Ground state of a quantum graph with one independent loop and three Dirichlet ends

The wires are EF, EH, BO, GO, IO of length 1; AB, AC, AD, AI, BE, FG, FI, GJ of length 2. On each, the Hamiltonian is −d²/dx². At an end marked O, ψ = 0. At the vertices A to J, ψ is continuous and its outgoing slopes add up to zero. Bound the lowest level λ₁.

Bounds are rounded outwards (lower ones down, upper ones up), and the tabulated energies are rounded up. Gaps come from the printed bounds.

The total length is 21, and cutting AC, AD, EH or GJ would isolate a part from O, so rearrangement onto an interval with one free end gives λ₁ ≥ π²/1764 ≥ 0.00559.

The torsion function w solves −w″ = 1. Its vertex values, named after the vertices, obey Σ(own − neighbour's)/ℓ = Σℓ/2, summed over a vertex's wires, of lengths ℓ:

4A − B − C − D − I = 8
−A + 4B − E = 5
−A + C = 2
−A + D = 2
−B + 5E − 2F − 2H = 4
−2E + 4F − G − I = 5
−F + 4G − J = 5
−2E + 2H = 1
−A − F + 4I = 5
−G + J = 2

So (A, B, C, D, E, F, G, H, I, J) = (4651, 2541, 5367, 5367, 3723, 3419, 1975, 3902, 2465, 2691)/358.

wire | ℓ | w, with x from the first end | maximum | ∫w | ∫w²
AB | 2 | 4651/358 − 697x/358 − x²/2 | 12.99 at A | 20.756 | 221.24
AC | 2 | 4651/358 + 2x − x²/2 | 14.992 at C | 28.650 | 411.12
AD | 2 | 4651/358 + 2x − x²/2 | 14.992 at D | 28.650 | 411.12
AI | 2 | 4651/358 − 735x/358 − x²/2 | 12.99 at A | 20.544 | 217.28
BE | 2 | 2541/358 + 949x/358 − x²/2 | 10.40 at E | 18.164 | 166.82
EF | 1 | 3723/358 − 125x/358 − x²/2 | 10.40 at E | 10.058 | 101.23
EH | 1 | 3723/358 + x − x²/2 | 10.90 at H | 10.733 | 115.21
FG | 2 | 3419/358 − 182x/179 − x²/2 | 9.550 at F | 15.734 | 126.53
FI | 2 | 3419/358 − 119x/358 − x²/2 | 9.550 at F | 17.102 | 147.47
GJ | 2 | 1975/358 + 2x − x²/2 | 7.517 at J | 13.700 | 94.56
BO | 1 | 2541/358 − 1181x/179 − x²/2 | 7.098 at B | 3.632 | 17.39
GO | 1 | 1975/358 − 898x/179 − x²/2 | 5.517 at G | 2.842 | 10.61
IO | 1 | 2465/358 − 1143x/179 − x²/2 | 6.885 at I | 3.526 | 16.39

For a positive function, the least value of −w″/w is a lower bound (Barta), so λ₁ ≥ 1/max w ≥ 0.06670. As a trial state, w gives λ₁ ≤ ∫w/∫w² ≈ 194.09/2057.0, at most 0.09436.

A bound on λ₂ comes from the trace of the Green function. Between vertices it is the inverse R of the conductance matrix, and 179R has the lower triangle

A: 259
B: 81 129
C: 259 81 617
D: 259 81 259 617
E: 65 77 65 65 243
F: 57 51 57 57 147 195
G: 19 17 19 19 49 65 141
H: 65 77 65 65 243 147 49 422
I: 79 33 79 79 53 63 21 53 125
J: 19 17 19 19 49 65 141 49 21 499

Setting ψ = 0 at all vertices lowers no level, and reduces Σ1/λₙ by T = Σℓ(Rᵤᵤ + Rᵤᵥ + Rᵥᵥ)/3 = (938 + 2270 + 2270 + 926 + 898 + 585 + 908 + 802 + 766 + 1562 + 129 + 141 + 125)/537 = 12320/537. It leaves the lowest levels π²/4 and π²/4. So 1/λ₁ ≤ T + 4/π², or λ₁ ≥ 0.04283, and 1/λ₂ ≤ T + 8/π² − 1/0.09436, or λ₂ ≥ 0.076. That fails to clear 0.09436.

Grounding one more vertex (ψ = 0 there) gives a lowest level of at most λ₂. The new torsion function peaks at 7.639 for A, 453/43 for B, 9.320 for C, 9.320 for D, 12.21 for E, 61/5 for F, 14.25 for G, 13.31 for H, 266/25 for I and 14.71 for J. With A grounded it has B = 786/259, C = 2, D = 2, E = 1849/259, F = 1733/259, G = 1182/259, H = 3957/518, I = 757/259, J = 1700/259 and peaks at H, so Barta gives λ₂ ≥ 0.130.

With more digits, the energy of w is 194.091/2056.98 ≈ 0.094357, and its variance is 21/2056.98 − 0.094357² ≈ 0.001306. Temple's bound is 0.094357 − 0.001306/(0.13 − 0.094357), so λ₁ ≥ 0.05771, no better than Barta's 0.06670. Each further step solves −v″ = w and replaces w by v. The table gives its energy and variance, and Temple's bound both with λ₂ ≥ 0.13 and with λ₂ ≥ 0.2, which an exact count of levels proves.

step | upper | variance | lower, with 0.13 | with 0.2 | smaller gap/upper | time so far
1 | 0.09436 | 0.001306 | 0.05771 | 0.08199 | 13% | <1 ms
2 | 0.090626 | 9.81×10⁻⁵ | 0.08813 | 0.08972 | 1.0% | 3 ms
3 | 0.0899341 | 1.92×10⁻⁵ | 0.08945 | 0.08975 | 0.20% | 5 ms
4 | 0.0897961 | 3.83×10⁻⁶ | 0.089700 | 0.089761 | 0.039% | 7 ms